Frustrating spins 1/2 on a hexagonal bipyramid

All 8 sites have spin s = 1/2. H = Σ J Sᵢ·Sⱼ over 18 bonds:
J = 2 on 1–7, 1–8, 2–7, 2–8, 3–7, 3–8, 4–7, 4–8, 5–7, 5–8, 6–7, 6–8
J = −1 on 1–6, 2–3, 3–4, 4–5
J = x on 1–2, 5–6
As x rises from 0, bound the first point x* at which the ground state's total spin changes.

Bounds are rounded outwards (lower ones down, upper ones up), and the intercepts and slopes of the states' lines are rounded up. Percentages come from the printed bounds.

Write H = A + xB. For x ≤ 0, Lieb–Mattis applies to the sublattices {1…6} and {7,8}, of spins 6×1/2 = 3 and 2×1/2 = 1, so S = 2. Let E be the lowest energy with S = 2, and F that of the other 4 sectors. Certified diagonalization (<0.1 s) gives, at x = 0:
S | multiplets | energy ≥ | slope ⟨B⟩ ≤
0 | 14 | −5.001 | −0.749
1 | 28 | −7.001 | −0.249
2 | 20 | −9.001 | 0.501
3 | 7 | −3.001 | 0.501
4 | 1 | 4.999 | 0.501

Split B into solvable pieces:
  S₁·S₂ ≥ −(1/2)×(1/2 + 1) = −0.75; likewise S₅·S₆
So B ≥ −2×0.75 = −1.5. By Weyl, F ≥ −7.001 − 1.5x while E's state at x = 0 gives E ≤ −8.999 + 0.501x, so x* ≥ 1.998/2.001 ≥ 0.998.

E and F are concave, so they lie above their chords and below their states' lines ⟨A⟩ + x⟨B⟩. The spin holds while one of E's lines is under F's chords, and has changed once one of F's lines is under E's chords. A coarse scan first finds the spin changed at x = 3, so start there.
x = 3: E ≥ −7.501 with line −8.999 + 0.501x, and F ≥ −8.884 (S = 0) with line −4.499 − 1.461x.
  −8.999 + 0.501x minus F's chord is −1.998 at 0 and 1.388 at 3, so x* ≥ 3×1.998/3.386 ≥ 1.77.
  −4.499 − 1.461x minus E's chord is 4.502 at 0 and −1.381 at 3, so x* ≤ 3×4.502/5.883 ≤ 2.30.
x = 2: E ≥ −8.001 with line −8.999 + 0.501x, and F ≥ −7.823 (S = 1) with line −6.877 − 0.472x.
  [0, 2] is safe: at worst, at 2, −7.997 < −7.823.
  −8.999 + 0.501x minus F's chord is −0.174 at 2 and 1.388 at 3, so x* ≥ 2 + 1×0.174/1.562 ≥ 2.111.
  −6.877 − 0.472x minus E's chord is 0.18 at 2 and −0.792 at 3, so x* ≤ 2 + 1×0.18/0.972 ≤ 2.186.
x = 2.2: E ≥ −7.901 with line −8.999 + 0.501x, and F ≥ −7.918 (S = 1) with line −6.87 − 0.476x.
  −8.999 + 0.501x minus F's chord is −0.174 at 2 and 0.0212 at 2.2, so x* ≥ 2 + 0.2×0.174/0.1952 ≥ 2.1782.
  −6.87 − 0.476x minus E's chord is 0.179 at 2 and −0.0162 at 2.2, so x* ≤ 2 + 0.2×0.179/0.1952 ≤ 2.1835.

So 2.1782 ≤ x* ≤ 2.1835. The width is 0.24% of the lower end, and Weyl's bound reached 46% of that end. To first order in x, S = 1 would cross at (−7.001 + 9.001)/(0.501 + 0.249) ≈ 2.67. Classical spins start to cant near 2.18. Further diagonalization finds a ground state with S = 1 at x = 2.19; S = 0 at x = 3, 5 and 10.